Weighted Anderson clusters for a spin-½ Heisenberg strip with three sites, two squares and seven pentagons per cell

Each cell n ∈ ℤ has spins aₙ, bₙ and cₙ of length ½ (ħ = 1), and

H = Σₙ [aₙ·bₙ + aₙ·cₙ + aₙ·bₙ₊₁ + bₙ·cₙ₊₁ + cₙ·cₙ₊₁ + cₙ·aₙ₊₂].

Bound the ground-state energy per cell, e, by sharing each coupling among its copies in a finite cluster, equally and then optimally.

Gaps come from the printed, rounded bounds.

If the translates of K add up to H, then e is at least K's lowest level. All bounds are verified and rounded outwards. On the consecutive sites b₁, c₁, a₂, b₂, c₂, a₃, b₃ (written b₁…b₃), equal shares give

K = (1/2) (a₂·b₂ + a₃·b₃) + a₂·c₂ + a₂·b₃ + b₁·c₂ + c₁·c₂ + c₁·a₃.

The sectors of K begin at −2.5214 for total spin ½ (14 multiplets), −1.869 for 3/2 (14), −0.705 for 5/2 (6) and 1.5 for 7/2 (1). So e ≥ −2.522.

The lowest multiplet has ⟨a₂·b₂⟩ = −0.27 and ⟨a₃·b₃⟩ = −0.04. To first order, moving part of a positive coupling to a copy with a higher mean raises the level. Optimizing and rounding gives

K = 0.25 a₂·b₂ + 0.75 a₃·b₃ + a₂·c₂ + a₂·b₃ + b₁·c₂ + c₁·c₂ + c₁·a₃.

The sectors of K begin at −2.488 for total spin ½, −1.921 for 3/2, −0.674 for 5/2 and 1.5 for 7/2. So e ≥ −2.488. This cluster's −2.487 in the table below uses the shares before rounding.

Matrix-product states of bond dimension χ give e ≤ −1.348 (χ = 2), −1.559 (χ = 4), −1.628 (χ = 8), −1.656 (χ = 16), −1.666 (χ = 32) and −1.668 (χ = 48). For 10 of the 22 clusters tried, picked by their results, the table has the lower bound with equal shares, that level's total spin, and the bound with optimized shares. A gap is the distance to −1.668 as a fraction of |e| ≈ 1.668.

cluster | spins | states | equal shares | total spin | gap | optimized | gap | time
b₁…b₃ | 7 | 128 | −2.522 | ½ | 51% | −2.487 | 49% | 0.04 s
b₁…c₃ | 8 | 256 | −2.491 | 0 | 49% | −2.445 | 47% | 0.1 s
a₁…c₃ | 9 | 512 | −2.201 | ½ | 32% | −2.109 | 26% | 0.1 s
a₁…a₄ | 10 | 1024 | −2.066 | 0 | 24% | −1.956 | 17% | 0.2 s
a₁…b₄ | 11 | 2048 | −1.964 | ½ | 18% | −1.854 | 11% | 0.4 s
a₁…c₄ | 12 | 4096 | −1.929 | 0 | 16% | −1.829 | 9.7% | 0.6 s
b₁…a₅ | 12 | 4096 | −1.956 | 0 | 17% | −1.885 | 13% | 0.7 s
c₁…b₅ | 12 | 4096 | −2.038 | 0 | 22% | −1.846 | 11% | 0.6 s
c₁…c₅ | 13 | 8192 | −1.875 | ½ | 12% | −1.803 | 8.1% | 1 s
b₁…c₅ | 14 | 16384 | −1.884 | 0 | 13% | −1.788 | 7.2% | 3 s

So −1.788 ≤ e ≤ −1.668. The lower bound comes from the row b₁…c₅, by a separate certificate that is not printed. Optimized, a₁…b₄ already beats the −1.875 of 13 spins with equal shares.

On b₁…c₅, the rounded shares below, listed from left to right, prove e ≥ −1.790. This cluster's −1.788 in the table above uses the shares before rounding. At the optimum, some state of the lowest level gives all copies of a term one mean. The means are uncertified.

term | copies' means at equal shares | new shares | common mean at the optimum | trial state
aₙ·bₙ | −0.37, −0.04, −0.37, −0.32 | 0.13, 0.27, 0.34, 0.26 | −0.356 | −0.556
aₙ·cₙ | −0.15, −0.17, −0.34, −0.10 | 0.22, 0.33, 0.26, 0.19 | −0.232 | −0.262
aₙ·bₙ₊₁ | −0.51, −0.17, −0.36 | 0.26, 0.41, 0.33 | −0.259 | −0.026
bₙ·cₙ₊₁ | −0.60, −0.34, −0.26, −0.46 | 0.16, 0.28, 0.32, 0.24 | −0.334 | −0.287
cₙ·cₙ₊₁ | −0.18, −0.23, −0.12, −0.44 | 0.21, 0.38, 0.27, 0.14 | −0.283 | −0.306
cₙ·aₙ₊₂ | −0.64, −0.13, −0.47 | 0.18, 0.46, 0.36 | −0.323 | −0.233

Periodic rings have the uncertified energies per cell −1.4653 for 3 cells (above [−1.788, −1.668]), −1.7240 for 4 (inside) and −1.6505 for 5 (above).

With coupling J on cₙ·aₙ₊₂, the cluster b₁…b₃ has these rounded best shares. The upper bounds use χ ≤ 16.

J | equal-share bound | shares of aₙ·bₙ | e ≥ | e ≤
0.25 | −2.09901 | 0.6, 0.4 | −2.098 | −1.540
0.5 | −2.192 | 0.25, 0.75 | −2.164 | −1.568
1.5 | −2.875 | 0.25, 0.75 | −2.841 | −1.793
2 | −3.237 | 0.25, 0.75 | −3.201 | −1.990